Bosons with frustrated hopping on the Union Jack lattice at filling 1

Each site of the infinite Union Jack lattice (a square lattice of A sites, with a B site in every square joined to its corners) holds any number of bosons, n = b†b. An A site (1/2 of all) has 4 square bonds and 4 diagonal bonds, and a B site has 4 diagonal bonds.
H = Σ_square K_ij + ½ Σ_diagonal K_ij + Σ u_i, with K_ij = b_i†b_j + h.c. and u = 8n(n − 1).
Bound e, the lowest energy per site at mean density ⟨n⟩ = 1.

Bounds and percentage ranges are rounded outwards (lower ends down, upper ends up). Gaps and other percentages come from the printed numbers.

Anderson's bound writes H as a sum of overlapping cluster Hamiltonians h, each at least its lowest level. A chemical potential handles the density: replacing u by v = u − 6n shifts e by −6. Each h conserves N = Σ n, so small N can be diagonalized (levels at or near the minimum are rounded down, to certified floors). For the tail of large N, h is bounded by a sum of one-site floors, since ±K_ij ≤ n_i + n_j.
A square bond has h = K₁₂ + (1/6)(v₁ + v₂). On |0, 2⟩, |1, 1⟩, |2, 0⟩ it is [2/3, √2, 0; √2, −2, √2; 0, √2, 2/3]. For N = 0…3 the lowest levels are 0, −2, −3.0704, −2.722. For whole n the floor is (4/3)n² − (10/3)n ≥ 0.7n − 41/15 on each end, so h ≥ 0.7N − 82/15, which is at least −2.6667 from N = 4 on.
A diagonal bond, from A to B, has h = ½K₁₂ + (1/12)v₁ + ¼v₂. On |0, 2⟩, |1, 1⟩, |2, 0⟩ it is [1, ½√2, 0; ½√2, −2, ½√2; 0, ½√2, 1/3]. For N = 0…3 the lowest levels are 0, −1.707, −2.3371, −1.793. For whole n the floor is (2/3)n² − (5/3)n ≥ 2n − 5 on A and 2n² − 4n ≥ 2n − 4 on B, so h ≥ 2N − 9, which is at least −1 from N = 4 on.
So e ≥ 6 − 3.0704 + 2 × (−2.3371) ≥ −1.745.

Trial states bound e from above. The best Gutzwiller product of one-site states that was found has probabilities P(0), P(1), … ≈ 0.090, 0.821, 0.088, 0.001, <0.001, … with |⟨b⟩| = 0.67 on A, and n = 1 on B; its phases are optimized over a 4-site cell. From its unrounded amplitudes, on-site energy 0.7332 and hopping −0.8987 give e ≤ −0.165. Products of clusters of 2 and 1 sites, holding 1/4 of the square bonds, give −0.189. Those of 3 and 1 sites, holding 1/4 of the square bonds and 1/4 of the diagonal bonds, give −0.204. Those of 4 sites, holding 1/4 of the square bonds and 1/2 of the diagonal bonds, give −0.220.

In the table, a cluster's bonds first have equal weights within a class, each with its share of its ends. Then each u, n and bond gets its own weight. The chemical potential is optimized for every entry. Sectors up to the listed N are certified one by one. Gaps from the reweighted bounds to −0.220 are relative to T = 0.910, the size of the hopping energy in the cluster product.
clusters | sites | N ≤ | states in the largest sector | e ≥ (equal) | e ≥ (reweighted) | gap | seconds
bonds | 2, 2 | 24 | 25 | −1.738 | −1.657 | 158% | 0.8
pairs of adjacent bonds of one class | 3, 3, 3 | 7 | 36 | −1.400 | −1.251 | 113% | 0.8
triangles | 3 | 7 | 36 | −0.944 | −0.944 | 80% | 0.1
two triangles on one bond | 4, 4 | 10 | 286 | −0.838 | −0.720 | 55% | 2

Once averaged over the lattice's symmetries, a state has the same ⟨n⟩, ⟨u⟩ and ⟨K⟩ throughout each class, and reweighting exploits that. The optimum of the equally weighted two triangles on one bond has these uncertified averages (leaving out a cluster whose bonds' best weights are nearly 0, where any missing share lies):
part | averages | its best share of the class's u or K
α: 2 A sites of degree 2 | ⟨n⟩ = 0.99, ⟨u⟩ = 1.15 | 0.28
β: 1 A site of degree 3 | ⟨n⟩ = 1.02, ⟨u⟩ = 1.72 | 0.72
γ: 1 B site of degree 3 | ⟨n⟩ = 1.00, ⟨u⟩ = 0.11 | 1.00
2 square bonds α–β | ⟨K⟩ = −1.30 | 1.00
2 diagonal bonds α–γ | ⟨K⟩ = −0.42 | 0.50
1 diagonal bond β–γ | ⟨K⟩ = 0.14 | 0.50
After reweighting, ⟨u⟩ = 1.12 on A sites, ⟨u⟩ = 0.11 on B sites, ⟨K⟩ = −1.10 on square bonds and ⟨K⟩ = −0.23 on diagonal bonds. Leaving the weights of n, of u or of the bonds unoptimized gives −0.787, −0.813 or −0.807. With all weights free, also making equivalent sites agree on every P(n) up to n = 4 adds nothing visible. Thus −0.720 ≤ e ≤ −0.220, and the Gutzwiller bound is too high by 6.0% to 61% of T.

With the hopping scaled by s, using reweighted two triangles on one bond:
s | e ≥ | Gutzwiller e ≤ | its largest |⟨b⟩|
1/4 | −0.048 | 0.000 | 0
1/2 | −0.190 | 0.000 | 0
3/4 | −0.419 | −0.008 | 0.37
5/4 | −1.079 | −0.432 | 0.78
3/2 | −1.480 | −0.759 | 0.83
2 | −2.373 | −1.511 | 0.89
As e is concave in s, the true hopping energy at s = 1 is at least (−2.373 + 0.22)/1 = −2.153 and at most (−0.22 + 0.048)/0.75 < −0.229.